The first gap of the optical superlattice −5 cos 4x − 3 cos 6x

An atom on the infinite line has H = −d²/dx² + V with V = −5 cos 4x − 3 cos 6x, of period π, in recoil units. Bound the gap between bands 1 and 2.

Bounds are rounded outwards (lower ones down, upper ones up). Percentages, and bounds on the gap for this V, come from the printed numbers.

V is even, so by Floquet theory gap n lies between the levels aₙ and bₙ that grow out of cos nx and sin nx. Here they are a₁ and b₁, of antiperiod π. Adding the amplitudes gives V ≥ v = −8.

a₁ is the lowest level among cos x, cos 3x, cos 5x, …, where
V cos x = −2.5 cos 3x − 4 cos 5x − 1.5 cos 7x
V cos 3x = −2.5 cos x − 1.5 cos 3x − 2.5 cos 7x − 1.5 cos 9x
V cos 5x = −4 cos x − 2.5 cos 9x − 1.5 cos 11x
V cos 7x = −1.5 cos x − 2.5 cos 3x − 2.5 cos 11x − 1.5 cos 13x
Twice the mean of f(H − E)g, for f and g up to cos 7x, is the matrix

  [1 − E, −2.5, −4, −1.5]
  [−2.5, 7.5 − E, 0, −2.5]
  [−4, 0, 25 − E, 0]
  [−1.5, −2.5, 0, 49 − E]

At E = −0.513 its pivots in Gaussian elimination (exact in sign) are 1.51, 3.88, 3.69 and −0.360. As one is negative, min–max gives a₁ < −0.513. On the omitted waves H − E ≥ q² + v − E, where q ≥ 9 is the wave number. So the Schur complement is at least the matrix minus Σ uuᵀ/(q² + v − E), with u each wave's column of couplings. For the lower bound take E = −0.525:

omitted | u | denominator
cos 9x | (0, −1.5, −2.5, 0) | 81 − 8 + 0.525 = 73.525
cos 11x | (0, 0, −1.5, −2.5) | 121 − 8 + 0.525 = 113.525
cos 13x | (0, 0, 0, −1.5) | 169 − 8 + 0.525 = 161.525

The entries that change are
(2, 2): 8.025 − 2.25/73.525 ≈ 7.994398
(2, 3): 0 − 3.75/73.525 ≈ −0.051003
(3, 3): 25.525 − 6.25/73.525 − 2.25/113.525 ≈ 25.420175
(3, 4): 0 − 3.75/113.525 ≈ −0.033032
(4, 4): 49.525 − 6.25/113.525 − 2.25/161.525 ≈ 49.456016

The pivots become 1.53, 3.90, 3.72 and 0.469. As none is negative, a₁ ≥ −0.525.

b₁ is the lowest level among sin x, sin 3x, sin 5x, …, where
V sin x = 2.5 sin 3x − sin 5x − 1.5 sin 7x
V sin 3x = 2.5 sin x + 1.5 sin 3x − 2.5 sin 7x − 1.5 sin 9x
V sin 5x = −sin x − 2.5 sin 9x − 1.5 sin 11x
V sin 7x = −1.5 sin x − 2.5 sin 3x − 2.5 sin 11x − 1.5 sin 13x
Up to sin 7x the matrix is

  [1 − E, 2.5, −1, −1.5]
  [2.5, 10.5 − E, 0, −2.5]
  [−1, 0, 25 − E, 0]
  [−1.5, −2.5, 0, 49 − E]

At E = 0.329 its pivots are 0.671, 0.857, 6.97 and −1.03. As one is negative, b₁ < 0.329. For the lower bound take E = 0.327:

omitted | u | denominator
sin 9x | (0, −1.5, −2.5, 0) | 81 − 8 − 0.327 = 72.673
sin 11x | (0, 0, −1.5, −2.5) | 121 − 8 − 0.327 = 112.673
sin 13x | (0, 0, 0, −1.5) | 169 − 8 − 0.327 = 160.673

The entries that change are
(2, 2): 10.173 − 2.25/72.673 ≈ 10.14204
(2, 3): 0 − 3.75/72.673 ≈ −0.05160
(3, 3): 24.673 − 6.25/72.673 − 2.25/112.673 ≈ 24.56703
(3, 4): 0 − 3.75/112.673 ≈ −0.03328
(4, 4): 48.673 − 6.25/112.673 − 2.25/160.673 ≈ 48.60353

The pivots become 0.673, 0.855, 7.39 and 2.06. As none is negative, b₁ ≥ 0.327.

So 0.84 ≤ b₁ − a₁ ≤ 0.854. With other numbers of waves in each sector:

waves | a₁ | b₁ | uncertainty/gap | time
1 | [−2.0, 1.1] | [−1.6, 1.1] | 682% | 3 ms
2 | [−0.79, 0.15] | [0.305, 0.383] | 120% | 3 ms
3 | [−0.55, −0.41] | [0.324, 0.345] | 19% | 2 ms
4 | [−0.525, −0.513] | [0.32769, 0.32868] | 1.5% | 2 ms
5 | [−0.5232, −0.5221] | [0.327781, 0.327879] | 0.14% | 2 ms
6 | [−0.523114, −0.523058] | [0.3277879, 0.3277903] | 0.0069% | 2 ms
7 | [−0.5231109, −0.5231085] | [0.32778810, 0.32778815] | 0.00029% | 2 ms

The gap therefore lies in [0.85089660, 0.85089905].

A band's Wannier function is centred on x = 0 if its two edges have the same parity, and on π/2 otherwise (Kohn, Zak). Certified with up to 24 waves, and rounded outwards:

band | bottom | top | centre
1 | a₀ ≥ −0.97 | a₁ ≤ −0.52 | 0
2 | b₁ ≥ 0.32 | a₂ ≤ 1.25 | π/2
3 | b₂ ≥ 6.04 | a₃ ≤ 8.15 | π/2

Changing one amplitude:

amplitude of cos 6x | a₁ − b₁
3 | [0.850, 0.851]
0 | 0, as the period shortens
−1.5 | [−0.429, −0.428]
−3 | [−0.851, −0.850]
−6 | [−1.67, −1.66]
−9 | [−2.41, −2.40]